Bounds from concavity in the Hubbard model on a two-dimensional net with triangles, 7-rings and four sites per cell at n = 1

Spin-½ electrons move on an infinite two-dimensional lattice with sites A, B, C and D in each cell. Each cell's bonds, with the far end's cell offset in brackets, are of five types:
  α: A–B
  β: A–C, A–D
  γ: B–C, B–D
  δ: C–D
  ζ: B–C(0,1), D–B(1,1)
Coordination numbers are 3 for A, 5 for B, and 4 for C and D.

  H = −Σ_bonds t T_ij + Σ_sites U d_i,

with T_ij = Σ_σ (c†_iσ c_jσ + h.c.), n_i = n_i↑ + n_i↓ and d_i = n_i↑ n_i↓. Here t = 1 and U = 8. There is n = 1 electron per site, and e is the ground-state energy per site. What do energy bounds at other values of U prove about w = ⟨∂H/∂U⟩ per site, in any ground state at U = 8?

Bounds on e and w are rounded outwards (lower ones down, upper ones up). Gaps come from the printed numbers.

Here w = 0.25⟨d_i on A⟩ + 0.25⟨d_i on B⟩ + 0.5⟨d_i on C and D⟩, averaged over equivalent terms. The ground state at U = 8 is a trial state at any other U, so e(U) ≤ e(8) + (U − 8)w. A lower bound at a larger U therefore limits w from below, and one at a smaller U from above.

Lower bounds come from Anderson's argument. In a symmetry-averaged state equivalent terms have equal means, so one cell of H − μ Σ n_i has the same mean as any cluster operator h with the same total coefficient for each type of term. That mean is at least the lowest level of h over all particle numbers, or the sum of these if several clusters share h. The equivalent sites are C ~ D. The coefficients are optimized on the sites A00 B00 C00 D00 (I) and A00 B00 D00 C01 (II), and then on D00 B10 A11 B11 C11 D11 C12 B22, there with T_ij and S_i·S_j allowed on further pairs (S_i the spin at i), in 9 s a point. Sites are named by position, so B10 is site B of cell (1,0). Upper bounds are from mean-field states or strips in matrix-product states of bond dimension up to 64. The gap between the two is given relative to the energy that the upper bound gains over uncorrelated sites, filled at random so as to minimize just the on-site terms. These have energy 0.

At U = 8, with sites numbered from 1 as listed, the coefficients on four sites, at μ = 4.01, round to
  h on I = −0.53 T_12 − 1.95(T_13 + T_14)/2 − 1.19(T_23 + T_24)/2 − T_34 + 7.69 d_1 − 0.11 d_2 + 8.56(d_3 + d_4)/2 − 3.86 n_1 − 0.17 n_2 − 4.8(n_3 + n_4)/2.
  h on II = −0.47 T_12 − 0.05 T_13 − 0.81 T_23 − 2 T_24 + 0.31 d_1 + 8.11 d_2 − 0.06 d_3 + 7.5 d_4 − 0.15 n_1 − 3.84 n_2 − 3.22 n_4.
With 0, 1, 2, … electrons the lowest levels are about 0.00, −5.21, −9.23, −10.300, −10.301, −10.295, −8.78, −5.90, −1.52 on I; 0.00, −5.65, −8.99, −9.168, −9.169, −9.169, −8.99, −4.90, 1.44 on II. The proved minima give e ≥ [−10.3008 − 9.1693 + 4.01 × 4]/4 ≥ −0.858. A separate certificate, not shown, has less rounded coefficients, and its own minima over all particle numbers give −0.857.

At U = 16, the coefficients on four sites, at μ = 7.65, round to
  h on I = −0.44 T_12 − 1.91(T_13 + T_14)/2 − 1.08(T_23 + T_24)/2 − T_34 + 14.52 d_1 − 0.09 d_2 + 17.36(d_3 + d_4)/2 − 7 n_1 − 0.04 n_2 − 8.46(n_3 + n_4)/2.
  h on II = −0.56 T_12 − 0.09 T_13 − 0.92 T_23 − 2 T_24 + 1.48 d_1 + 16.09 d_2 − 0.07 d_3 + 14.71 d_4 − 0.65 n_1 − 7.61 n_2 + 0.02 n_3 − 6.86 n_4.
The levels are about 0.00, −7.80, −13.39, −16.299, −16.304, −16.302, −12.59, −7.14, 0.79 on I; 0.00, −9.35, −15.61, −16.279, −16.281, −16.281, −15.44, −8.25, 2.01 on II. The proved minima give e ≥ [−16.3039 − 16.2812 + 7.65 × 4]/4 ≥ −0.497. A separate certificate with less rounded coefficients gives −0.496.

The table's other lower bounds, including all those on 8 sites, come from separate certificates that are not shown. Unless stated otherwise, what follows uses the better lower bound in each row.
U | lower bound, 4 sites | lower bound, 8 sites | upper bound | gap
0 | −1.935 | −1.636 | – | –
2 | −1.537 | −1.205 | – | –
4 | −1.243 | −0.884 | −0.720 | 23%
6 | −1.023 | −0.657 | – | –
8 | −0.857 | −0.508 | −0.415 | 22%
12 | −0.634 | −0.340 | – | –
16 | −0.496 | −0.254 | −0.217 | 17%
24 | −0.342 | −0.168 | – | –
32 | −0.259 | −0.126 | – | –

The chords from U = 8 are:
  to 0: w ≤ (−0.415 + 1.636)/8 ≤ 0.153
  to 2: w ≤ (−0.415 + 1.205)/6 ≤ 0.132
  to 4: w ≤ (−0.415 + 0.884)/4 ≤ 0.118
  to 6: w ≤ (−0.415 + 0.657)/2 ≤ 0.121
  to 12: w ≥ (−0.340 + 0.415)/4 ≥ 0.018
  to 16: w ≥ (−0.254 + 0.415)/8 ≥ 0.020
  to 24: w ≥ (−0.168 + 0.415)/16 ≥ 0.015
  to 32: w ≥ (−0.126 + 0.415)/24 ≥ 0.012
So 0.020 ≤ w ≤ 0.118, from U = 16 and 4. The trial state has 0.046 (uncertified). With four sites the range is 0.006 to 0.187. The short chord to 12 is not the best, and over so small a step the gap 0.093 amounts to 0.023 in w.

At U = 4 the best chords go to 8 and 0: w ≥ (−0.508 + 0.720)/4 ≥ 0.053 and w ≤ (−0.720 + 1.636)/4 ≤ 0.229, against 0.119 in the trial state.
At U = 16 the best chords go to 24 and 12: w ≥ (−0.168 + 0.217)/8 ≥ 0.006 and w ≤ (−0.217 + 0.340)/4 ≤ 0.031, against 0.013 in the trial state.
Thus w falls by at least 0.022 from U = 4 to 16. Concavity also fills in the table: e(10) is at least the average of −0.508 and −0.340, so at least −0.424, and at most −0.415 + 2 × (0.118) ≤ −0.179.